Delsarte–Yudin bounds for 122 particles on the sphere S⁶ with the softened repulsion 1/(r² + 1)²

N = 122 classical particles lie on the unit sphere in ℝ⁷, and r is the chord between two. The energy E sums 1/(r² + 1)² over all 7381 pairs, and E₀ is its minimum.

Bounds are rounded outwards (lower ones down, upper ones up). Gaps come from the printed bounds.

With t = x·y = 1 − r²/2, a pair has f(t) = 1/(3 − 2t)². The zonal polynomials of S⁶ are P₁ = t, P₂ = (7t² − 1)/6, P₃ = (3t³ − t)/2, P₄ = (33t⁴ − 18t² + 1)/16, P₅ = (143t⁵ − 110t³ + 15t)/48, P₆ = (143t⁶ − 143t⁴ + 33t² − 1)/32, … By the addition theorem, each structure factor S_k = 1 + (1/61) Σ_pairs P_k(t) is a sum of squares. For h = Σ c_k P_k,
E = 7442 c₀ − 61 h(1) + Σ_pairs (f − h) + 61 Σ_(k≥1) c_k S_k,
so E₀ ≥ 7442 c₀ − 61 h(1) if h ≤ f and c₁, c₂, … ≥ 0.

Where should h touch f? The uniform moments are ⟨t^j⟩ = 0, 1/7, 0, 1/21, 0, 5/231, 0, … If S₁ to S_m vanished, a particle's 121 partners would have Σ t^j = 122⟨t^j⟩ − 1 = −1, 115/7, −1, 101/21, −1, 379/231, −1, … up to j = m. Rule m, the Gauss or Radau quadrature for these sums, puts w partners at each root t of a polynomial. As f's derivatives are nonnegative, its Hermite interpolant there is an h ≤ f. Each has c_k ≥ 0, and proves E₀ ≥ 61 Σ w f. The last column is the rule's own 1 + Σ w P_(m+1)(t), which no real configuration can make negative. All entries are calculated from the unrounded t and w.
m | polynomial | t (w) | f(t) | lower bound | S_(m+1)
1 | 121t + 1 | −0.008 (121) | 0.1099 | 811 | −19
2 | (t + 1)(70t − 9) | −1 (14.67), 0.129 (106.33) | 0.04000, 0.1329 | 897.9 | −20
3 | 133t² + 7t − 18 | −0.395 (57.54), 0.343 (63.46) | 0.06961, 0.1866 | 966.6 | −5.2
4 | (t + 1)(81t² − 11t − 9) | −1 (3.04), −0.272 (67.74), 0.408 (50.21) | 0.04000, 0.07959, 0.2097 | 978.56 | −4.7
5 | 261t³ + 63t² − 73t − 7 | −0.622 (19.98), −0.091 (64.34), 0.472 (36.68) | 0.05553, 0.09871, 0.2365 | 984.226 | −0.36
6 | (t + 1)(1089t³ + 207t² − 297t − 23) | −1 (0.29), −0.591 (22), −0.075 (62.96), 0.476 (35.75) | 0.04000, 0.05718, 0.1008, 0.2384 | 984.418 | 2.5
At m = 7, 165t⁴ + 924t³ + 162t² − 252t − 23 has a root outside (−1, 1). Rule 6 has S₈ = 3.1, S₉ = −0.84, S₁₀ = 0.24, S₁₁ = 1.4, S₁₂ = 1.5.

For an explicit h of degree 5, round the nodes to −0.6, −0.6, −0.1, −0.1, 0.5, 0.5 (doubled where h is tangent). Calculated unrounded and shown to 6 decimals, f's divided differences are
order 0: 0.056689, 0.056689, 0.097656, 0.097656, 0.25, 0.25
order 1: 0.05399, 0.081934, 0.12207, 0.253906, 0.5
order 2: 0.055888, 0.080273, 0.219727, 0.410156
order 3: 0.04877, 0.126776, 0.317383
order 4: 0.070914, 0.173279
order 5: 0.093059
h = 0.056689 + 0.05399(t + 0.6) + 0.055888(t + 0.6)² + 0.04877(t + 0.6)²(t + 0.1) + 0.070914(t + 0.6)²(t + 0.1)² + 0.093059(t + 0.6)²(t + 0.1)²(t − 0.5)
= 0.111046 + 0.146848t + 0.141981t² + 0.139675t³ + 0.154667t⁴ + 0.093059t⁵
= 0.138695 + 0.207507 P₁ + 0.19401 P₂ + 0.140839 P₃ + 0.07499 P₄ + 0.031236 P₅.
Here f − h = (t + 0.6)²(t + 0.1)²(t − 0.5)² f⁽⁶⁾(ξ)/720 ≥ 0, h(1) = 0.787277 and E₀ ≥ 984.1.

Rule 6 violates S₉ ≥ 0. Linear programs go further, with h ≤ f proved in interval arithmetic.
degree | k > 6 held at S_k ≈ 0 | nearest shells t (w) with w ≥ 0.01, uncertified | lower bound | next S_k ≤ −0.002 (k ≤ 22) | seconds
9 | 9 | −0.516 (19.05), −0.064 (60.88), 0.477 (35.38) | 984.455 | S₁₀ = −0.23 | 0.05
10 | 9, 10 | −0.446 (15.67), −0.058 (59.16), 0.478 (35.22) | 984.467 | – | 0.06

The best of 479 numerical descents has, numerically, 24 kinds of site, with t from −1 to 0.659. Its verified energy gives 984.467 ≤ E₀ ≤ 985.150. Random positions average 1030.83, so the correlation energy (the amount that the upper bound saves) is 45.68. Relative to the correlation energy, the gap is 381% at degree 1, 191% at 2, 41% at 3, 14% at 4, 2.0% at 5, 1.6% at 6, 1.5% at 9 and 1.5% at 10.

Of the remaining gap of 0.683, Σ (f − h) supplies 16.9% (all shares are uncertified, and from unrounded values). Here the trial's pairs are assigned to the relaxed optimum's nearest shell in t:
r | partners, relaxed | partners, trial | share of gap
1.022 | 35.2 | 35.87 | 14.1%
1.454 | 59.2 | 56.64 | 2.2%
1.701 | 15.7 | 20.72 | 0.4%
1.832 | 10.9 | 7.57 | 0.2%
2.000 | 0.027 | 0.2 | under 0.1%
The S_k supply 83.1%. Forbidding P_k at degree 10 adds the last column to the relative gap. A 0 means zero within the solvers' tolerance.
k | c_k | relaxed S_k | trial S_k | share of gap | loss
1 | 0.208 | 0 | 5.8×10⁻⁸ | under 0.1% | 1100%
2 | 0.196 | 0 | 0.00011 | 0.2% | 333%
3 | 0.143 | 0 | 0.0024 | 3.1% | 154%
4 | 0.0826 | 0 | 0.015 | 11.2% | 35%
5 | 0.0358 | 0 | 0.075 | 23.9% | 10%
6 | 0.00906 | 0 | 0.47 | 37.8% | 0.042%
7 | 0 | 2.7 | 2.0 | 0% | 0
8 | 0 | 2.4 | 2.3 | 0% | 0
9 | 0.00132 | 0 | 0.29 | 3.4% | 0.11%
10 | 0.00101 | 0 | 0.39 | 3.5% | 0.027%

No slack term can exceed the gap, so a ground state has S₁ ≤ 0.683/(61c₁) ≤ 0.054, or |Σx| ≤ 2.6.